The ground-state spin of Cr₈ as a ring of 8 with second-neighbour bonds

All 8 sites are Cr³⁺ (s = 3/2). H = Σ J Sᵢ·Sⱼ over 16 bonds (model values, cm⁻¹):
J = 16 on 1–2, 1–8, 2–3, 3–4, 4–5, 5–6, 6–7, 7–8
J = 6 on 1–3, 1–7, 2–4, 2–8, 3–5, 4–6, 5–7, 6–8
Without diagonalizing, which total spin from 0 to 12 has the least energy E(S)? M is the total Sᶻ.

Bounds are rounded outwards (lower ones down, upper ones up). Differences and the percentage come from the printed bounds.

Lieb–Mattis fails on the loop 1–2–3–1, with its 3 antiferromagnetic bonds. A best collinear state turns 2, 4, 6, 8 down and frustrates 1–3, 1–7, 2–4, 2–8, 3–5, 4–6, 5–7, 6–8, for an energy −396 + 2×108 = −180 and |M| = 0.

S(A) sums the spins on the sites A, and a ⊗ b → c gives the sizes of two spins and of their sum. In a coupled state Sᵢ acts as gᵢS(A) (projection theorem), with g = 1 at first. Joining A to B adds the energy K times the product S(A)·S(B), where K = Σ J gᵢgⱼ over the bonds between them:
  Align S(2,8) to 3: g = 1/2, inner bonds 6×2.25 = 13.5.
  Align S(3,5) to 3: g = 1/2, inner bonds 6×2.25 = 13.5.
  S(3,5) with S₄, 3 ⊗ 3/2 → 3/2: product (3.75 − 12 − 3.75)/2 = −6, K = 2×16×(1/2) = 16, energy −96; g scales by (12 − 6)/3.75 = 8/5 and −3/5.
  S(3,4,5) with S₇, 3/2 ⊗ 3/2 → 3: product (12 − 3.75 − 3.75)/2 = 2.25, K = 6×(4/5) = 4.8, energy 10.8; g scales by 1/2 and 1/2.
  S(3,4,5,7) with S₆, 3 ⊗ 3/2 → 3/2: product (3.75 − 12 − 3.75)/2 = −6, K = 6×(−3/10) + 16×(2/5) + 16×(1/2) = 12.6, energy −75.6; g scales by (12 − 6)/3.75 = 8/5 and −3/5.
  S(2,8) with S(3…7), 3 ⊗ 3/2 → 3/2: product (3.75 − 12 − 3.75)/2 = −6, K = 16×(1/2)×(16/25) + 6×(−12/25)×(1/2) + 6×(−3/5)×(1/2) + 16×(1/2)×(4/5) = 8.28, energy −49.68; g scales by (12 − 6)/3.75 = 8/5 and −3/5.
  S₁ with S(2…8), 3/2 ⊗ 3/2 → 0: product (0 − 3.75 − 3.75)/2 = −3.75, K = 2×16×(4/5) + 6×(−48/125) + 6×(−12/25) = 20.416, energy −76.56.
So min E ≤ 2×13.5 − 96 + 10.8 − 75.6 − 49.68 − 76.56 = −260.04, with S = 0. A matrix-product state certifies E(0) ≤ −285.82. Any sector with a lower bound above that is out.

Split H − 35M into solvable pieces and their symmetry images, whose minima add up to a lower bound. M′ is a piece's own M:
  4 S₁·S₂ − 4M′ is least at 3/2 ⊗ 3/2 → 0: 4×(−3.75) − 4×0 = −15; likewise S₁·S₈, S₂·S₃, S₃·S₄, S₄·S₅, S₅·S₆, S₆·S₇ and S₇·S₈
  3 S(1,2,3)² − 9M′ is least at spin 1/2: 3×0.75 − 9×(1/2) = −2.25 [8 images]
Bonds in several pieces get their full J: 2×6 + 4 = 16 on 1–2 (and bonds equivalent by symmetry). The pieces' fields total 3×9 + 2×4 = 35 on every site. Subtract the squares' s(s+1) terms, 270. The sum is −8×15 − 8×2.25 − 270 = −408, so at M = S, E(S) ≥ −408 + 35S. That reaches −285.82 at S ≈ 3.49, and excludes S ≥ 4.

A moment bound minimizes ⟨H⟩ requiring only ⟨O†O⟩ ≥ 0 for spin polynomials O of a given degree (at degree 3, scalars and vectors on connected sites), and that S² acts as S(S+1) in the moments used. Optimality adds two facts about a sector's lowest state: ⟨[H, Sᵢ·Sⱼ×Sₖ]⟩ = 0, and ⟨[O, [H, O]]⟩ ≥ 0 for O = Σ c Sᵢ·Sⱼ. Certified bounds on E(S) (costs are for S = 0), with a dash where one wasn't run:
S | multiplets | degree 1 (4 moments, <0.1 s) ≥ | degree 2 (42, <0.1 s) ≥ | + optimality (42, 0.3 s) ≥ | + degree 3 (258, 0.5 s) ≥ | trial ≤
0 | 364 | −339.42 | −292.31 | −292.14 | −290.12 | −285.82
1 | 1000 | −331.09 | −284.15 | −283.91 | −281.07 | −280.04
2 | 1400 | −314.43 | −267.71 | – | – | –
3 | 1505 | −289.45 | −242.27 | – | – | –
The spins not listed are already excluded.

Degree 1 removes none; degree 2 removes S = 1, 2 and 3. E(0) is enclosed to 4.3 cm⁻¹ (1.5% of 285.82). So the ground state has S = 0, as the collinear state suggests. The lowest level of another spin lies between −281.07 + 285.82 = 4.75 and −280.04 + 290.12 = 10.08 cm⁻¹ higher.

Uncertified, symmetrized ⟨Sᵢ·Sⱼ⟩ at S = 0 in the last relaxation (trial state in brackets), for one bond of each symmetry class: −2.52 (−2.67) on 1–2, 0.67 (1.17) on 1–3.